Casimir bounds for a Heisenberg magnet on a tetrahedron

Site i has spin sᵢ and spin vector Sᵢ (ħ = 1). Enclose the lowest eigenvalue E₀ of
  (a) H = 5S₁·S₂ + 5S₁·S₃ + 3S₁·S₄ + 5S₂·S₃ + 3S₂·S₄ + 3S₃·S₄, with all spins 1/2
  (b) H = 4S₁·S₂ + 4S₁·S₃ + 3S₁·S₄ + 3S₂·S₃ + 4S₂·S₄ + 4S₃·S₄, with all spins 1

(a) Giving each term its own lowest eigenvalue, E₀ ≥ −18. Larger blocks can do better, and the addition of angular momenta solves some of them.

If the spins of two groups of sites add up to p ≥ q, the scalar product of their spin vectors is at least −q(p + 1). Allowing stars (a site with some of its neighbours), write H as the sum of the left sides in
  (5/2)S₁·(S₂ + S₃ + S₄) ≥ −(5/2)·(1/2)·(5/2) = −25/8
  (5/2)S₂·(S₁ + S₃ + S₄) ≥ −25/8
  (5/2)S₃·(S₁ + S₂ + S₄) ≥ −25/8
  (1/2)S₄·(S₁ + S₂ + S₃) ≥ −(1/2)·(1/2)·(5/2) = −5/8
The shared terms add up: 5/2 + 5/2 = 5 for S₁·S₂, S₁·S₃, S₂·S₃; 5/2 + 1/2 = 3 for S₁·S₄, S₂·S₄, S₃·S₄. So E₀ ≥ −10.

Over all pairs of a group with total spin S, Σ Sᵢ·Sⱼ = [S(S+1) − Σ sᵢ(sᵢ+1)]/2. Allowing fully connected groups, write H as the sum of the left sides in
  2[S₁·S₂ + S₁·S₃ + S₂·S₃] ≥ 2(3/4 − 3·(3/4))/2 = −3/2
  3[S₁·S₂ + S₁·S₃ + S₁·S₄ + S₂·S₃ + S₂·S₄ + S₃·S₄] ≥ 3(0 − 4·(3/4))/2 = −9/2
Here 2 + 3 = 5 for S₁·S₂, S₁·S₃, S₂·S₃. So E₀ ≥ −6.

For an upper bound, take the state with
  the singlets S₁·S₄ = S₂·S₃ = −3/4
A bond between separate factors of the state gives ⟨Sᵢᶻ⟩⟨Sⱼᶻ⟩. This gives ⟨H⟩ = 3·(−3/4) + 5·(−3/4) = −6. The bounds meet, so E₀ = −6.

(b) Term by term, E₀ ≥ −44.

Allowing stars, write H as the sum of the left sides in
  (3/2)S₁·(S₂ + S₃ + S₄) ≥ −(3/2)·1·4 = −6
  2S₂·(S₁ + S₄) ≥ −2·1·3 = −6
  (1/2)S₂·(S₁ + S₃ + S₄) ≥ −(1/2)·1·4 = −2
  (5/2)S₃·(S₁ + S₂ + S₄) ≥ −(5/2)·1·4 = −10
  (3/2)S₄·(S₁ + S₂ + S₃) ≥ −6
Here 3/2 + 2 + 1/2 = 4 for S₁·S₂; 3/2 + 5/2 = 4 for S₁·S₃; 3/2 + 3/2 = 3 for S₁·S₄; 2 + 1/2 + 3/2 = 4 for S₂·S₄; 1/2 + 5/2 = 3 for S₂·S₃; 5/2 + 3/2 = 4 for S₃·S₄. So E₀ ≥ −30.

Allowing fully connected groups, write H as the sum of the left sides in
  S₂·(S₁ + S₄) ≥ −1·3 = −3
  S₃·(S₁ + S₄) ≥ −3
  3[S₁·S₂ + S₁·S₃ + S₁·S₄ + S₂·S₃ + S₂·S₄ + S₃·S₄] ≥ 3(0 − 4·2)/2 = −12
Here 1 + 3 = 4 for S₁·S₂, S₂·S₄, S₁·S₃, S₃·S₄. So E₀ ≥ −18.

For an upper bound, take the state with
  S₁ + S₄ (spin 2) and S₂ + S₃ (spin 2) coupled to spin 0, with scalar product −6
In a group of sites at its largest spin p, Sᵢ acts as sᵢ/p times the group's spin, and an inner bond gives sᵢsⱼ. This gives ⟨H⟩ = 4·(−3/2) + 4·(−3/2) + 3 + 3 + 4·(−3/2) + 4·(−3/2) = −18. The bounds meet, so E₀ = −18.